Gap of a frustration-free condensate with 3 modes

N bosons with annihilators a, b, c have the Hamiltonian H/N, where H = 2B₁†B₁ + 3B₂†B₂ + 3B₃†B₃ + B₄†B₄ + 2B₅†B₅ + 2B₆†B₆ and
B₁ = a² − 4c²
B₂ = ab − ac
B₃ = ab − 2b²
B₄ = ac − 2bc
B₅ = ac − 2c²
B₆ = bc − c²
Bound the least nonzero level Δ as N → ∞.

All bounds are rounded outwards (lower ones down, upper ones up). The percentage width comes from the printed bounds.

H is a sum of positive terms hᵢⱼ, one for each pair of particles. On monomials in the creation operators it acts by differentiation, and is an integer matrix. Two particles: H = [[4,0,0,0,0,−16], [0,6,−3,−12,0,0], [0,−3,6,0,−2,−8], [0,−6,0,24,0,0], [0,0,−2,0,6,−4], [−16,0,−4,0,−2,84]] on a²,ab,ac,b²,bc,c². So a pair term has norm at most 87.546.

Upper bounds. A condensate φ on which every B vanishes has zero energy. Move one boson to an eigenvector of the weighted sum of ∇B∇Bᵀ/|φ|². That state is an eigenstate of H/N up to an error of order 1/√N, so each nonzero eigenvalue x is at least Δ. For example, by amplitudes a:b:c,
2:1:1 has [[19,−4,−34], [−4,15,−7], [−34,−7,75]]/3, x(3x² − 109x + 538) = 0, so Δ ≤ (109 − 5√217)/6 ≤ 5.891.

Lower bounds. H² sums products of pair terms that coincide (≥ 0), share one particle (T) or are disjoint (R ≥ 0). If T + tR ≥ κH for n particles and some fixed t, averaging over the n-subsets of N particles gives T + tR(n − 3)/(N − 3) ≥ κH(N − 2)/(n − 2). For large N the left side is at most H², so Δ ≥ κ/(n − 2). For n = 3, κ is the least generalized eigenvalue away from the zero mode. On the class of connected states on which H acts:
a³,a²b,a²c,ab²,abc,ac²,b³,b²c,bc²,c³: H = [[12,0,0,0,0,−16,0,0,0,0], [0,16,−6,−12,0,0,0,0,−16,0], [0,−6,16,0,−2,−8,0,0,0,−48], [0,−12,0,36,−3,0,−36,0,0,0], [0,0,−4,−6,18,−10,0,−16,−8,0], [−48,0,−8,0,−5,96,0,0,−4,−24], [0,0,0,−12,0,0,72,0,0,0], [0,0,0,0,−8,0,0,36,−4,0], [0,−16,0,0,−4,−4,0,−4,96,−12], [0,0,−16,0,0,−8,0,0,−4,252]], T = [[96,0,0,0,48,−320,0,0,64,384], [0,186,−120,−264,42,88,432,0,−384,480], [0,−120,698,48,−20,92,0,32,272,−8448], [0,−264,48,1008,−126,30,−2808,36,192,0], [288,84,−40,−252,314,−660,108,−456,−108,456], [−960,88,92,30,−330,2792,0,60,−616,−5784], [0,144,0,−936,18,0,3672,0,0,0], [0,0,32,36,−228,60,0,696,−120,48], [192,−384,272,192,−54,−616,0,−120,2136,−3048], [384,160,−2816,0,76,−1928,0,16,−1016,42456]], κ = −5.448
That proves nothing.

Lower bounds on Δ as n grows. Knabe's version uses only the n-particle gap ε and the pair term's norm, and the other columns are κ/(n − 2):
n | largest matrix | gap ε of H ≥ | Knabe (ε − 87.546)/(n − 2) | t = 0 | t = 1 | t = 100 | seconds
3 | 10 | 4.726 | none | fails (≈ −5.4) | fails (≈ −5.4) | fails (≈ −5.4) | 0.01
4 | 15 | 9.939 | none | fails (≈ −3.5) | fails (≈ −2.3) | 5.46 | 0.02
5 | 21 | 16.44 | none | fails (≈ −2.2) | fails (≈ −0.038) | 5.75 | 0.02
7 | 36 | 29.51 | none | fails (≈ −0.49) | 2.73 | 5.838 | 0.03
10 | 66 | 47.37 | none | 1.11 | 4.18 | 5.863 | 0.04
15 | 136 | 76.71 | none | 2.52 | 4.87 | 5.875 | 0.1
25 | 351 | 135.5 | 2.08 | 3.48 | 5.30 | 5.8825 | 0.7

So 5.8825 ≤ Δ ≤ 5.891, a width of 0.14% of the upper bound. A worst state (uncertified) at n = 25, t = 100 has mean composition 65:19:16%, against 67:17:17% (100% in all before rounding) for the best condensate above.